Two bosons on a ring with a barrier

Two bosons (ħ = m = 1) move in the continuum on a ring of circumference 8, with −4 ≤ x ≤ 4, in the potential v(x) = χ[−0.25, 0.25], where χ is 1 on its interval and 0 elsewhere. They have the Rydberg-dressed repulsion w(r) = 0.5/[1 + (r/2)⁶] along the chord r = (8/π)|sin(πΔx/8)|. E is the lowest level without flux. What does a flux Φ of half a quantum do?

Bounds, including those on w and one-particle levels, are rounded outwards (lower ones down, upper ones up). Tabulated gaps come from the printed numbers.

The lowest one-particle levels are:
Φ | orbital | free wavenumber | energy to first order in v | certified at least
0 | 1 | 0 | 0 + 0.063 | 0.037
0 | 2, 3 | ±(1/4)π | 0.308 + 0.063 ± 0.061 | 0.309, 0.420
½ | 1, 2 | ±(1/8)π | 0.077 + 0.063 ± 0.062 | 0.077, 0.168
Dropping w gives E ≥ 2 × 0.037 = 0.074, and w ≥ w(8/π) ≥ 0.095 raises that to 0.169.

A preliminary trial state gives E ≤ 0.37. Bazley's inequality w ≥ P[P(w + c)⁻¹P]⁻¹P − c holds for any projection P and shift c > 0. If P keeps the orbital products with energy under the cutoff 0.37 + c, all others stay at or above 0.37, and a finite matrix gives the bound. For the orbitals (1,1) alone, ⟨w⟩ ≈ 0.329 would become 1/3.384 − 0.05 ≈ 0.246 at c = 0.05. The cutoff 0.42 keeps (1,1) and (1,2), where 1/(w + 0.05) ≈ [[3.384, 0], [0, 2.289]]. From unrounded entries and orbital energies, H becomes [[0.321, 0], [0, 0.735]], which gives 0.321. The final trial state's main configurations in the first eight orbitals have these uncertified weights.
orbitals | energy | in that matrix's lowest state | in the final trial state
(1,1) | 2 × 0.037 = 0.074 | 1.0000 | 0.9257
(2,2) | 2 × 0.309 = 0.618 | left out | 0.0435
(1,3) | 0.037 + 0.420 = 0.457 | left out | 0.0167
(3,3) | 2 × 0.420 = 0.840 | left out | 0.0137
all others | – | under 0.0005 | 0.0004

Rayleigh–Ritz gives upper bounds, and gaps are relative to w's effect, 0.287.
c | cutoff | states | lower | upper | gap | time
0.05 | 0.42 | 2 | 0.321 | 0.405 | 29% | 20 ms
1 | 1.37 | 7 | 0.3602 | 0.3615 | 0.45% | 30 ms
3 | 3.37 | 21 | 0.36076 | 0.36087 | 0.038% | 30 ms
10 | 10.37 | 55 | 0.3608008 | 0.3608101 | 0.0032% | 30 ms
At the fixed cutoff 3.37, c = 0.15 gives 0.360142, c = 1.5 gives 0.360686, c = 3 gives 0.360763 and c = 3.3 gives only the omitted states' 3.37 − 3.3 = 0.07. Altogether 0.3608008 ≤ E ≤ 0.3608101. Even without w, the enclosures of the orbital energies would leave a gap of 6.3×10⁻⁶.

The same method encloses the other state.
state | bound without w | main orbitals and weight | lower | upper | minus E
lowest level at Φ = ½ | 0.154 | (1,1), 78% | 0.4638001 | 0.4638036 | [0.1029900, 0.1030028]
The flux raises the ground state by between 0.1029900 and 0.1030028.

Other repulsions give:
w | ground state at Φ = 0 | at Φ = ½ | shift
0.05/[1 + (r/2)⁶] | [0.10840, 0.10842] | [0.19155, 0.19156] | [0.08313, 0.08316]
0.125/[1 + (r/2)⁶] | [0.15540, 0.15542] | [0.24425, 0.24426] | [0.08883, 0.08886]
0.25/[1 + (r/2)⁶] | [0.22921, 0.22923] | [0.32560, 0.32561] | [0.09637, 0.09640]
0.75/[1 + (r/2)⁶] | [0.47445, 0.47447] | [0.57692, 0.57693] | [0.10245, 0.10248]